9 repelling beads joined by 13 springs

Classical beads a to i move in three dimensions. Each of the springs ab, ah, ai, bc, bg, cd, ch, de, dg, ef, ei, fg, fh has the energy r²/2, and each of the 36 pairs of beads adds 1/r², r being their distance. Springs can cross. Enclose the lowest energy E₀.

Bounds are rounded outwards (lower ones down, upper ones up), the best c down, and energies in other dimensions up. Unless stated otherwise, gaps come from the printed bounds.

For any w > 0, 1/r² ≥ m(w) − wr²/2 with m = √(2w), and equality at w = 2/r⁴. Giving each pair a weight w leaves Σ m(w) plus a quadratic form in the positions, with the matrix Ω = L − L(w), where L is the springs' graph Laplacian and L(w) that of the weights. So Ω ⪰ 0 proves E₀ ≥ Σ m(w).

Equal weights. The degrees are 3, 3, 3, 3, 3, 3, 3, 3, 2, and det(λ − L) = λ(λ⁴ − 13λ³ + 58λ² − 104λ + 63)(λ⁴ − 13λ³ + 60λ² − 116λ + 79). Its lowest nonzero root, 1.3114, must cover the eigenvalue 9w of L(w), so w = 0.1457 (rounded down) and E₀ ≥ 19.43.

Paths. There are 13, 19, 4 pairs at graph distances D = 1, 2, 3. Try w = c/D⁴. By Cauchy–Schwarz a pair's r² is at most D times the sum of r² along a shortest path, so it loads each spring there by c/D³, shared equally among such paths. The loads, divided by c, are
fh: 1 + 4/8 = 1.5
ai ei: 1 + 3/8 + (3/2)/27 = 1.4306
ab de: 1 + 3/8 + (17/12)/27 = 1.4275
bg cd: 1 + 3/8 + (13/12)/27 = 1.4151
ah ch ef fg: 1 + 3/8 + (7/12)/27 = 1.3966
bc dg: 1 + 2/8 + (5/6)/27 = 1.2809
Loads up to 1 keep Ω ⪰ 0, so c ≈ 0.6667. The unrounded c gives m ≈ 1.1547, 0.2887, 0.1283 and E₀ ≥ 21.00. Testing Ω directly allows c = 0.7912, for 22.88.

Free weights. E is convex in the Gram matrix of the beads, so its minimum in 8 dimensions is easy to find, and its unrounded distances give the best w, here rounded down.
pairs | D | r | w | m | r in 3D
ab de | 1 | 1.406 | 0.511 | 1.0109 | 1.40–1.55
ah ef | 1 | 1.362 | 0.581 | 1.0780 | 1.19–1.38
ai ei | 1 | 1.385 | 0.544 | 1.0431 | 1.45–1.46
bc dg | 1 | 1.319 | 0.661 | 1.1498 | 1.16–1.36
bg cd | 1 | 1.392 | 0.532 | 1.0315 | 1.28–1.54
ch fg | 1 | 1.372 | 0.564 | 1.0621 | 1.37–1.60
fh | 1 | 1.400 | 0.52 | 1.0198 | 1.29
ac eg | 2 | 1.893 | 0.155 | 0.5568 | 1.62–2.15
ae | 2 | 2.079 | 0.107 | 0.4626 | 2.30
af eh | 2 | 2.038 | 0.116 | 0.4817 | 1.78–2.39
ag ce | 2 | 2.225 | 0.0815 | 0.4037 | 1.91–2.52
bd | 2 | 1.891 | 0.156 | 0.5586 | 2.17
bf dh | 2 | 2.080 | 0.106 | 0.4604 | 2.08–2.27
bh df | 2 | 1.700 | 0.239 | 0.6914 | 1.46–1.68
bi di | 2 | 2.377 | 0.0626 | 0.3538 | 2.39–2.64
cf gh | 2 | 1.991 | 0.127 | 0.5040 | 1.67–2.07
cg | 2 | 1.704 | 0.237 | 0.6885 | 1.52
fi hi | 2 | 2.126 | 0.0978 | 0.4423 | 1.74–2.29
ad be | 3 | 2.385 | 0.0617 | 0.3513 | 2.60–2.69
ci gi | 3 | 2.599 | 0.0438 | 0.2960 | 2.05–2.92
Ω has the diagonal 0.843, 0.671, 0.599, 0.671, 0.843, 0.649, 0.599, 0.649, 0.504, and exact elimination finds only the positive pivots 0.843, 0.387, 0.410, 0.262, 0.02, 0.01, 0.002, 0.001. So E₀ ≥ 24.56. Weights of 14 digits (<0.01 s) give 24.57, and with the best of 150 descents in 3D,
24.57 ≤ E₀ ≤ 25.24.

Relative to the upper bound, the gap is 23% with equal weights, 17% with paths, 9.4% with the best c and 2.7% with free weights. The relaxed optimum spans 4 dimensions (numerically), with Σx² = 5.69, 4.65, 2.19, 1.73 along its principal axes. The trial has Σx² = 6.43, 5.71, 2.63. Of the gap, from unrounded values, 14.2% is the quadratic form Ω, and the tangents lose 85.8%, led by the rows of ch (7.6%), ac (6.9%) and af (6.5%). The best energies found in 1D (45.34) and in 2D (27.43) obey the same bound.